Rydberg blockade on a 14-site patch of the honeycomb lattice, at detuning Δ = 1.5

14 atoms sit on a triangular grid of spacing 1 (dots are empty):
   1   2   .   .
 3   .   4   5
   6   7   .   .
 .   .   8   9
  10  11   .  12
 .   .  13  14
A radius of 2.3 blockades 47 pairs. No such pair may be doubly excited. In units of half the Rabi frequency, H = −Σ σˣᵢ − Δk on the allowed configurations, where k counts excited atoms and Δ = 1.5. Bound the lowest energy E₀.

Bounds, including those on Hψ/ψ, ⟨k⟩ and the cliques' levels, are rounded outwards (lower ones down, upper ones up). Widths come from the printed bounds.

Keeping the blockade only inside the cliques {1,2,3,4,6,7}, {5}, {8,9,11,12,13,14}, {10} enlarges the space, which can only lower the energy. Each clique is then a superatom whose drive grows as √size, with lowest level −(1.5 + √(2.25 + 4×6))/2 > −3.312 and −(1.5 + √(2.25 + 4×1))/2 = −2, so E₀ ≥ −2×3.312 − 2×2 = −10.624.

Off-diagonal elements are ≤ 0, so E₀ ≥ min Hψ/ψ for any ψ > 0 (Barta). The N(k) configurations with k excitations leave at most F(k) atoms free to be excited. Take ψ = 0.79ᵏ. Then Hψ/ψ (last column) is lowest for an excited set that leaves the most free:
k | N | such a set | its free atoms | F | −k/0.79 − 1.5k − 0.79F ≥
0 | 1 | {} | {1…14} | 14 | −11.06
1 | 14 | {1} | {5,8…14} | 8 | −9.09
2 | 44 | {1,5} | {10…14} | 5 | −9.49
3 | 26 | {1,5,10} | {12,14} | 2 | −9.88
4 | 4 | {1,5,10,12} | {} | 0 | −11.07
So this ψ gives E₀ ≥ −11.07. From above, ψ = 1.1ᵏ weights the rows by N×1.21ᵏ ≈ 1, 16.9, 64.4, 46.1, 8.57. The unrounded weights give ⟨k⟩ ≥ 2.323, so E₀ ≤ −(1.5 + 2/1.1)⟨k⟩ ≤ −7.70.

Now let ψ be any function of k. Barta gives E₀ ≥ −9.87 if every ratio r(k) = ψ(k+1)/ψ(k) has F(k)r(k) ≤ 9.87 − 1.5k − k/r(k−1). Rounding each down:
  r(0) = 9.87/14 → 0.705
  r(1) = (9.87 − 1.5 − 1/0.705)/8 → 0.868
  r(2) = (9.87 − 3 − 2/0.868)/5 → 0.913
  r(3) = (9.87 − 4.5 − 3/0.913)/2 → 1.042
and finally 9.87 − 6 − 4/1.042 ≈ 0.031 ≥ 0. This is a tridiagonal eigenproblem with squared off-diagonals (k+1)F(k) = 14, 16, 15, 8. Rayleigh's upper bound replaces F(k) by its mean (k+1)N(k+1)/N(k), giving 14, 2²×44/14 ≈ 12.6, 3²×26/44 ≈ 5.32, 4²×4/26 ≈ 2.46.

Or each excited atom brings its own factor:
atoms | neighbours | factor | true occupation ≈
1, 3, 12, 14 | 1: {2,3,4,6,7} | 0.95 | 0.34
5, 10 | 5: {2,4,7,8,9} | 1.41 | 0.72
2, 13 | 2: {1,3…7} | 0.49 | 0.01
4, 11 | 4: {1,2,3,5…9} | 0.31 | 0.01
6, 9 | 6: {1,2,3,4,7,8,10,11} | 0.44 | 0.01
7, 8 | 7: {1…6,8,9,10,11} | 0.22 | 0.001
Of the 89 configurations, none is worse than the first of these three:
  {2,8} excited, none free: −3 − 1/0.49 − 1/0.22 ≥ −9.587
  none excited, all free: −4×0.95 − 2×0.49 − 2×0.31 − 2×1.41 − 2×0.44 − 2×0.22 ≥ −9.540
  {1,5,10,12} excited, none free: −6 − 2/0.95 − 2/1.41 ≥ −9.524
So E₀ ≥ −9.587, against −11.07 with one factor.

Barta's and Rayleigh's bounds, each optimized separately, with parameters counted after symmetry and widths relative to the 2.8512 that driving provably gains below −6:
  ψ(k), from the two tridiagonal eigenvalues (4 parameters): [−9.8624, −7.9970], 65%
  a factor per excited atom (6 parameters): [−9.5283, −8.8395], 24%
  × a function of k (9 parameters): [−9.0159, −8.8467], 5.9%
  × a factor per free atom (14 parameters): [−8.8742, −8.8509], 0.82%
  × pair factors at distance 2 in the blockade graph (24 parameters): [−8.8562, −8.8511], 0.18%
  eigenvector (all 89 configurations): [−8.8513, −8.8512]

Eigenvectors also give E₀ ≥ −8.1648 at Δ = 1.25 and −9.5881 at 1.75. By concavity in Δ, the ground state's ⟨k⟩ lies between 4(8.8512 − 8.1648) = 2.7456 and 4(9.5881 − 8.8512) = 2.9476.